Is the ground state in a magnetic field rotationally symmetric?

(a) A particle in the plane has H = −∇² − BL + B²r²/4 + v, with L its angular momentum, B = 10 and v = r⁴/2 + 1/r. Let E(m) be its lowest energy with L = m. Without a field the ground state has m = 0. Prove or refute that it still has.
(b) As in (a), with v = r⁴/2 + 2/r.

Bounds are rounded outwards (lower ones down, upper ones up). Differences and percentages come from the rounded numbers as printed.

(a) For ψ = rᵐe^(imθ)f(r) with m ≥ 0, f is a radial function in 2m + 2 dimensions with V = v + B²r²/4 − mB, and E(−m) = E(m) + 2mB.

For m = 3, V = r⁴/2 + 25r² − 30 + 1/r. The state f = e^(−a²r²/2) has ⟨rⁿ⁺²⟩/⟨rⁿ⟩ = (n + 8)/(2a²) and ⟨r⟩ = 35√π/(32a), and kinetic energy 4a². So ⟨H⟩ = 4a² + 10/a⁴ + 100/a² − 30 + 5√π·a/16, which has a minimum near a = 2.24, and a = 7/3 gives E(3) ≤ 196/9 + 810/2401 + 900/49 − 30 + 35√π/48 < 11.78.

For m = 0, V = r⁴/2 + 25r² + 1/r. For real W(r), integrating ‖ψ′ + Wψ‖² by parts gives H = A†A + U, with A = d/dr + W and U = V + div W − W², where div W = W′ + W/r (it is enough to treat ψ that vanish near r = 0). As A†A ≥ 0, E(0) ≥ inf U, and a number lies under U if the difference can be written with no negative term. With W = ar, U = r⁴/2 + (25 − a²)r² + 2a + 1/r, and inf U is largest near a = 4.52. For W = 9r/2,
  div W = 9 and W² = 81r²/4
  U = r⁴/2 + 19r²/4 + 9 + 1/r
  r(U − 1157/96) = r⁵/2 + 19r³/4 − 293r/96 + 1 = (r − 1/2)²[(1/2)r(r − 5/6)² + 31r/9 + 4] + 4r⁴/3 ≥ 0
so E(0) ≥ 1157/96 > 12.05.

So the claim is false. Uncertified, the levels for m = 0 to 5 are 13.705, 12.079, 11.722, 11.636, 11.678 and 11.803. The proved E(0) − E(3) ≥ 12.05 − 11.78 = 0.27 is 13% of the numerical difference.

(b) For m = 4, V = r⁴/2 + 25r² − 40 + 2/r. The state f = e^(−a²r²/2) has ⟨rⁿ⁺²⟩/⟨rⁿ⟩ = (n + 10)/(2a²) and ⟨r⟩ = 315√π/(256a), and kinetic energy 5a². So ⟨H⟩ = 5a² + 15/a⁴ + 125/a² − 40 + 35√π·a/64, which has a minimum near a = 2.24, and a = 7/3 gives E(4) ≤ 245/9 + 1215/2401 + 1125/49 − 40 + 245√π/192 < 12.95.

For m = 0, V = r⁴/2 + 25r² + 2/r. With W = ar, U = r⁴/2 + (25 − a²)r² + 2a + 2/r, and inf U is largest near a = 4.11. For W = 4r,
  div W = 8 and W² = 16r²
  U = r⁴/2 + 9r² + 8 + 2/r
  r(U − 14) = r⁵/2 + 9r³ − 6r + 2 = (r − 1/2)²(r³/2 + 8r + 8) + r⁴/2 + 7r³/8 ≥ 0
so E(0) ≥ 14.

So the claim is false. Uncertified, the levels for m = 0 to 5 are 16.865, 13.979, 13.186, 12.870, 12.764 and 12.784. The proved E(0) − E(4) ≥ 14 − 12.95 = 1.05 is 26% of the numerical difference.